Two electrons in H₅³⁺, with neighbouring nuclei 0.4 bohr apart

Nuclei of charges 1, 1, 1, 1 and 1 are fixed with the last four 0.4 bohr from the first, along ±x and ±y. In atomic units and in the continuum, an electron has h = −∇²/2 − Σ Zₖ/rₖ. Bound the lowest level E of H = h₁ + h₂ + 1/r₁₂.

Final and intermediate bounds are rounded outwards (lower ones down, upper ones up). Gaps come from the printed bounds.

1. The united atom. Sharing the kinetic energy and the repulsion as 1/5, 1/5, 1/5, 1/5, 1/5 makes H an average of ions of charge 5. Their bare ground state has ⟨r₁₂⟩ = 7/16, so Bazley's projection gives E ≥ −25 + min(16/7, 75/8) = −159/7 ≥ −22.72.

2. The two lowest levels e₁ and e₂ of h. With K = (κ² − ∇²)/2, each 1/rₖ is K/κ on e^(−κrₖ) and at most K/(2κ) on its K-orthogonal complement (Coulomb Sturmians). In K's inner product their normalized overlap is S = (1 + κd)e^(−κd) at distance d. So h's nth level is at least −κ²/2 if Σ Zₖ + λₙ ≤ 2κ, where λₙ is the nth largest eigenvalue of SₖₗZₗ.
At κ = 3.83, S is at most 0.5472 (d = 0.4), 0.3628 (d = 0.4√2) and 0.1898 (d = 0.8), and λ₁ is at most the largest row sum with the weights 1, 0.75, 0.75, 0.75, 0.75:
nucleus 1: 1 + 3·0.5472 ≤ 2.642
nuclei 2, 3, 4 and 5: 1 + (0.5472 + 1.5·0.3628 + 0.75·0.1898)/0.75 = 2.645
As 5 + 2.645 ≤ 2·3.83, e₁ ≥ −3.83²/2 ≥ −7.34.
At κ = 3.02, S, rounded up by less than 0.001, is 0.660, 0.491 and 0.305, and by interlacing λ₂ is at most the largest absolute row sum after subtracting 0.659 from every S:
nucleus 1: 0.341 + 4·0.001 = 0.345
nuclei 2, 3, 4 and 5: 0.341 + 0.001 + 2·0.169 + 0.355 = 1.035
As 5 + 1.035 ≤ 2·3.02, e₂ ≥ −4.57. Without repulsion, E ≥ −2·7.34 = −14.68.

3. Projecting on the unknown orbital. With Δ = e₂ − e₁, the dipole sum rule limits each coordinate's variance in h's ground state to 1/(2Δ), so ⟨r₁₂⟩ ≤ √(3/Δ) for two electrons in it. Bazley's bound 2e₁ + min(√(Δ/3), Δ) rises with both levels, so their lower bounds may stand in.
E ≥ −2·7.34 + min(√(2.77/3), 2.77) ≥ −13.72.

4. A trial state. Put both electrons in (1 + s)e^(−s) at nucleus 1, with s = 3.7r. Its kinetic energy is (3/14)·3.7², its self-repulsion is (5373/12544)·3.7, and its potential is 3.7·v(s), with v = 1/s − (1/s + 19/14 + 5s/7 + s²/7)e^(−2s).
Charge 1 at the centre: v = 9/14.
Charge 4 at distance 0.4: s = 1.48 and v ≥ 0.49934.
So E ≤ (3/7)·3.7² − 7.4·(9/14 + 4·0.49934) + (5373/12544)·3.7 ≤ −12.08.

Result: −13.72 ≤ E ≤ −12.08. Relative to the trial state's total binding, 12.08, the gaps are 88.1% (united atom), 21.5% (no repulsion) and 13.6% (sum rule). A Gaussian basis gives e₁ ≈ −6.95 and e₂ ≈ −3.16 (uncertified), with which step 3 would give −12.78. Every triplet lies above −7.34 − 4.57 = −11.91, so at least 0.17 above E.

Second case. Nuclei of charges 1, 1, 1, 1 and 1 are fixed with the last four 0.6 bohr from the first, along ±x and ±y.

1. The united atom. As in the last case.

2. The two lowest levels e₁ and e₂ of h.
At κ = 3.52, S is at most 0.3766 (d = 0.6), 0.2012 (d = 0.6√2) and 0.0765 (d = 1.2), and λ₁ is at most the largest row sum with the weights 1, 0.68, 0.68, 0.68, 0.68:
nucleus 1: 1 + 2.72·0.3766 ≤ 2.025
nuclei 2, 3, 4 and 5: 1 + (0.3766 + 1.36·0.2012 + 0.68·0.0765)/0.68 ≤ 2.033
As 5 + 2.033 ≤ 2·3.52, e₁ ≥ −3.52²/2 ≥ −6.20.
At κ = 3.13, S, rounded up by less than 0.001, is 0.441, 0.257 and 0.112, and by interlacing λ₂ is at most the largest absolute row sum after subtracting 0.440 from every S:
nucleus 1: 0.56 + 4·0.001 = 0.564
nuclei 2, 3, 4 and 5: 0.56 + 0.001 + 2·0.184 + 0.329 = 1.258
As 5 + 1.258 ≤ 2·3.13, e₂ ≥ −4.90. Without repulsion, E ≥ −2·6.20 = −12.4.

3. Projecting on the unknown orbital.
E ≥ −2·6.20 + min(√(1.3/3), 1.3) ≥ −11.75.

4. A trial state. Put both electrons in (1 + s)e^(−s) at nucleus 1, with s = 3r. Its kinetic energy is (3/14)·3², its self-repulsion is (5373/12544)·3, and its potential is 3·v(s), with v = 1/s − (1/s + 19/14 + 5s/7 + s²/7)e^(−2s).
Charge 1 at the centre: v = 9/14.
Charge 4 at distance 0.6: s = 1.8 and v ≥ 0.45551.
So E ≤ (3/7)·3² − 6·(9/14 + 4·0.45551) + (5373/12544)·3 ≤ −9.64.

Result: −11.75 ≤ E ≤ −9.64. Relative to the trial state's total binding, 9.64, the gaps are 136% (united atom), 28.6% (no repulsion) and 21.9% (sum rule). A Gaussian basis gives e₁ ≈ −5.59 and e₂ ≈ −3.02 (uncertified), with which step 3 would give −10.25.